He⁺ beside a point charge of −1 at a separation of 3, lowest π state: finding a lower bound with a short, complete proof

An electron moves around two fixed point charges on the z axis: A, of charge 2, at z = −1.5, and B, of charge −1, at z = 1.5. Its distances are a from A and b from B. E is the lowest level with angular momentum 1 about the z axis. In atomic units, without the constant Coulomb energy between A and B,
  H = −∇²/2 + V, with V = 1/b − 2/a.
A large variational calculation gives a computed E, which guides the searches but is not used in the proofs. The task is to prove a lower bound without a basis set, and to find an upper bound.

The configurations are |a − b| ≤ 3 ≤ a + b. Let c = (a² + b² − 9)/(2ab), the cosine of the angle between the directions to A and B. The lowest state is unique and has no nodes beyond those that its symmetry forces, so it is χ times a function of a and b, where χ = x + iy. As ∇²χ = 0, ∇²(χf) = χΔf, where Δf = ∇²f + 2∇χ·∇f/χ. Then
  |∇a|² = 1, |∇b|² = 1, ∇a·∇b = c, Δa = 4/a, Δb = 4/b.

The local energy of φ = χ exp(−S) is
  W = Hφ/φ = V + ΔS/2 − |∇S|²/2.
For any state ψ of this form, integration by parts gives ⟨ψ|H − W|ψ⟩ = ∫|∇ψ − ψ∇φ/φ|²/2 ≥ 0, so E ≥ inf W (Barta's inequality). Here S must be finite inside the region. It may have cusps, but no kink across a surface, which would add a delta function to W. To be checked by hand, the proof must be short, so allow at most 25 terms in the numerator of W minus a constant, as one fraction in a and b. Limits are for ε → 0⁺. Proved bounds are rounded outwards, the window comes from the printed bounds, and its percentage is rounded up.

A beam search adds simple terms to S one at a time, within that limit, with constants sized from the variational calculation. At each step it keeps up to three forms of S, judged by their gap to the computed E and the length of the numerator, and in all it tries about 50. The steps below retrace the start of the winning form, and show in hindsight that all but the last fall short of the final bound. Each new term is compared with others that are picked afterwards, from those that do clearly worse, or from the best few of those that are too long for the search.

Start with S = αa + βb, for which
  W = 2(α − 1)/a + (2β + 1)/b − α²/2 − β²/2 − αβc.
A search over simple configurations finds a few that bound inf W from above.
  At a = ε, b = 3 + ε (at A), εW tends to C₁ = 2α − 2, which must not be negative.
  At a = 1/ε + 3, b = 1/ε (far away, on the axis, on the side of B), W tends to W₁ = −α²/2 − αβ − β²/2.
  At a = 1, b = 2 (between A and B, on the side of A), W is W₂ = −α²/2 + αβ − β²/2 + 2α + β − 3/2.
So inf W ≤ 2W₁/3 + W₂/3 + C₁/5 = −α²/2 − αβ/3 − β²/2 + 16α/15 + β/3 − 9/10 = −397/1200 − (15α + 5β − 16)²/450 − (40β + 1)²/3600. Whatever the coefficients, that is at most −0.33.

Some candidates for a term γf, with all the coefficients optimized (computed):
  f | terms in the numerator | best γ | inf W
  1/(a² + b²) | 46 | −1.9 | −0.280
  a² | 10 | no gain (meaning under about 1% of what is left to gain)
  ln(3 + a + b) | 10 | 0.63 | −0.248
  ln(10 + ab) | 20 | 0.48 | −0.314
  ab/(a + b) | 20 | no gain
  a/(a + b) | 25 | 0.74 | −0.300
  ln(2 + b) | 12 | 1.3 | −0.260
Another candidate within the limit, a/(5 + b), does better at this step. But the winning form has f = ln(3 + a + b), for which Δf = 3(1 + a + b)/(ab(3 + a + b)), so that S = αa + βb + γ ln(3 + a + b).
The winning form has one more term, (a − b)², which raises inf W to about −0.2403 (computed). But no short proof is found beyond this step, so stop here.
This step's optimum has α ≈ 0.922, β ≈ −0.224 and γ ≈ 0.633. To leave room to round the coefficients, aim for E ≥ −0.249.

Round the coefficients to fractions one at a time, optimizing the rest again. Repeat with larger denominators, and keep the shortest proof found. With S = 23a/25 − 11b/50 + 63 ln(3 + a + b)/100,
  ∂S/∂a = 23/25 + 63/(100(3 + a + b)) = (339 + 92a + 92b)/(100(3 + a + b))
  ∂S/∂b = 63/(100(3 + a + b)) − 11/50 = −(3 + 22a + 22b)/(100(3 + a + b))
  ΔS = 92/(25a) − 22/(25b) + 63/(25a(3 + a + b)) + 63/(25b(3 + a + b)) − 63(1 + c)/(50(3 + a + b)²)
Multiply W + 0.249 by D = 20000ab(3 + a + b)², which is positive, one part at a time:
  D(V + 0.249) = 180000a − 360000b + 120000a² − 75180ab − 240000b² + 20000a³ + 29880a²b − 30120ab² − 40000b³ + 4980a³b + 9960a²b² + 4980ab³
  DΔS/2 = 56700 − 3600a + 406800b − 33900a² + 205800ab + 239700b² − 8800a³ + 19200a²b + 64800ab² + 36800b³
  D|∇S|²/2 = ab(339 + 92a + 92b)² − (3 + 22a + 22b)(339 + 92a + 92b)(−9 + a² + b²) + ab(3 + 22a + 22b)²
    = 9153 + 69606a + 69606b + 17199a² + 151362ab + 17199b² − 7734a³ + 54774a²b + 54774ab² − 7734b³ − 2024a⁴ + 4900a³b + 13848a²b² + 4900ab³ − 2024b⁴
  N = D(W + 0.249) = 47547 + 106794a − 22806b + 68901a² − 20742ab − 17499b² + 18934a³ − 5694a²b − 20094ab² + 4534b³ + 2024a⁴ + 80a³b − 3888a²b² + 80ab³ + 2024b⁴
Put a = 3 − 3v + w and b = 3v + w, with 0 ≤ v ≤ 1 and w ≥ 0. Then
  N = 1663200 − 4152384v + 1115892w + 2597184v² − 2768256vw + 183084w² + 1731456v²w − 461376vw² − 400w³ + 288576v²w² + 320w⁴
    = 10(10385 + 6923w + 1154w²)(4 − 5v)² + w(2 − w)²(652 + 263w) + 1600 + 1616v + 5604w + 934v² + 944vw + 706v²w + 224vw² + 76v²w² + 57w⁴
In the final forms, every term is a product of squares and of factors that are nonnegative in the allowed ranges, so W ≥ −0.249 everywhere, and E ≥ −0.249.

For an upper bound, try ψ = χP exp(−S), with S = α(a + b) and P a polynomial. With the parameters optimized (computed), a constant polynomial gives −0.1129. Add up to three more terms, one at a time, for as long as each closes at least 5% of the gap to the computed E and leaves the working short.
For the first of them, 13 candidates are tried. The best, and a few of those that do clearly worse, would give:
  a²: −0.1180
  b³: −0.2095
  ab: −0.1129
  (a − b)⁴: −0.1129
  b⁴: −0.2189
Keep b⁴.
The other 12 are tried for the next term, and are listed in the same way:
  (a − b)⁴: −0.2189
  ab: −0.2213
  a: −0.2251
Keep a.
The other 11 are tried for the next term, and are listed in the same way:
  (a − b)³: −0.2254
  a²: −0.2252
  b: −0.2261
  (a − b)⁴: −0.2256
Keep b.

Take S = 4(a + b)/5 and P = 38 + b⁴ − 13a + 8b. By the variational principle E ≤ ⟨WP² + |∇P|²/2⟩/⟨P²⟩, where ⟨X⟩ is the mean of X with weight |χ|² exp(−2S). Here
  W = V + ΔS/2 − |∇S|²/2 = −2/(5a) + 13/(5b) − 16(1 + c)/25
  P² = 1444 − 988a + 608b + 169a² − 208ab + 64b² + 76b⁴ − 26ab⁴ + 16b⁵ + b⁸
  |∇P|²/2 = 233/2 − 104c + 32b³ − 52b³c + 8b⁶
Put a = 1.5(λ + μ) and b = 1.5(λ − μ). The volume element times |χ|² is proportional to (1 − μ²)(λ² − 1)(λ² − μ²), with μ from −1 to 1 and λ from 1 to ∞. Every integrand is then a polynomial times exp(−kλ), and the integrals Aₙ of λⁿ exp(−kλ) obey Aₙ = A₀ + nAₙ₋₁/k.
With the exact means, ⟨P²⟩ ≈ 21096 and ⟨WP² + |∇P|²/2⟩ ≈ −4765.3, which proves E ≤ −0.2258.

Together, −0.249 ≤ E ≤ −0.2258, a window of 0.0232. The continuum for this symmetry starts at 0, so the state is bound, and the window is at most 11% of its binding energy.